Four spin-polarized electrons on Haldane's sphere at 2l = 7 with gate-screened repulsion in the n = 1 level

N = 4 spin-polarized electrons share the 8 orbitals of one Landau level on a sphere, a finite shell with l = 7/2. That is one flux quantum above the value 2l = (3/2) N of the conjugate Laughlin ν = 2/3 state. With n_m the number of pairs of angular momentum 2l − m (m odd), and Haldane's pseudopotentials V_m as coefficients,
H = 0.5148 n₁ + 0.4263 n₃ + 0.3244 n₅ + 0.2972 n₇.
These are the rounded values for 1/r − 1/√(r² + 100) (in units of e²/εℓ) in the n = 1 Landau level, with r the chord in magnetic lengths ℓ and radius √(5/2). There is no neutralizing background. Bound the ground-state energy E.

Bounds are rounded outwards (lower ones down, upper ones up), and the certificate's constant down. Gaps come from the printed numbers.

The 4 numbers n_m ≥ 0 sum to 6. Spread evenly over the pair states they give 2.667493, the mean energy of all 70 states. The occupations 00111100 of the L_z orbitals give E ≤ 2.533173. An unrestricted determinant (60 ms) gives E ≤ 2.533173. The best vector in 8 occupation states (10 ms) gives E ≤ 2.470984. Gaps to the best upper bound are given as shares of the 0.196509 gained below that mean.

Minimizing ⟨H⟩ over mean n_m, under conditions that every state obeys, bounds E from below. The rank-k density multipole has the square G_k = 4 + 2 Σ R_k(m) n_m ≥ 0, where the 6j symbol in R_k(m) = 8(−1)^m{7/2 7/2 7−m; 7/2 7/2 k} makes it a polynomial in x = (7 − m)(8 − m)/31.5 − 1: R₁ = x, R₂ = (63 x² + 2 x − 21)/40.
With G₁ alone, the minimum 2.422400 has n₁ = 2.5 and n₅ = 3.5, where R₁ ≈ 0.333, −0.810 and G₁ = 0. Dually, with rounded multipliers, every V_m ≥ 0.4592 + 0.1666 R₁, and Σ R_k n_m ≥ −2, so E ≥ 6·0.4592 − 2·0.1666 ≥ 2.422000.
Each row gives the bound, and the multipole that its minimum violates most, both from unrounded n_m.
conditions | E ≥ | gap | worst multipole | time
G_k, k ≤ 1 | 2.422400 | 25% | all ≥ 0 | <1 ms
Onsager's choice, subtracting the potential's own multipole expansion, gives 1.945190 (gap 268%).

A rounded certificate for the full linear program subtracts
0.083 G₁
from H, leaving the constant −0.3320000 and pair energies ≥ 0.4587809. So E ≥ 6·0.4587809 − 0.3320000 ≥ 2.420685. The best trial state's excess of 0.050299 over that sits, by unrounded values, in n₃ (84%) and n₇ (13%), with the other 3% in smaller terms. The unrounded certificate, which isn't printed, proves the stronger 2.422400.

For cubic O, O†O + OO† has no three-body part, so it constrains the n_m too. Its positivity for O = a†a†a† (T1: 6 blocks up to 1×1, 10 ms) gives 2.470983 (gap 0.00051%). Adding O = a†a†a (T2: 10 blocks up to 4×4, 30 ms) leaves the bound as it is. In all, 2.470983 ≤ E ≤ 2.470984, with the lower bound from the run with T1, whose own certificate isn't printed.

The mean n_m at each optimum, and the structure factor from all the unrounded n_m (uncertified):
m | x | spread evenly | linear program | + T1, T2 | best trial
1 | 0.33 | 2.79 | 2.50 | 2.17 | 2.17
3 | −0.37 | 1.93 | 0 | 1.50 | 1.50
5 | −0.81 | 1.07 | 3.50 | 0.83 | 0.83
7 | −1.00 | 0.21 | 0 | 1.50 | 1.50
G_k/4 for k = 1, …, 7, linear program: 0, 1.40, 0.27, 0, 1.76, 0.38, 0.18.
+ T1, T2: 0.00, 1.33, 0.00, 1.33, 0.00, 1.33, 0.00.
Best trial: 0.00, 1.33, 0.00, 1.33, 0.00, 1.33, 0.00.

Adding ⟨H⟩ ≤ 2.471003 (just above the upper bound) and extremizing each quantity proves that every ground state has 2.16 ≤ ⟨n₁⟩ ≤ 2.17, 1.49 ≤ ⟨n₃⟩ ≤ 1.51, 5.33 ≤ ⟨G₂⟩ ≤ 5.34 and G₁ ≤ 0.0005. As L(L + 1) = 15.75 G₁, its angular momentum is L = 0, out of a possible 8.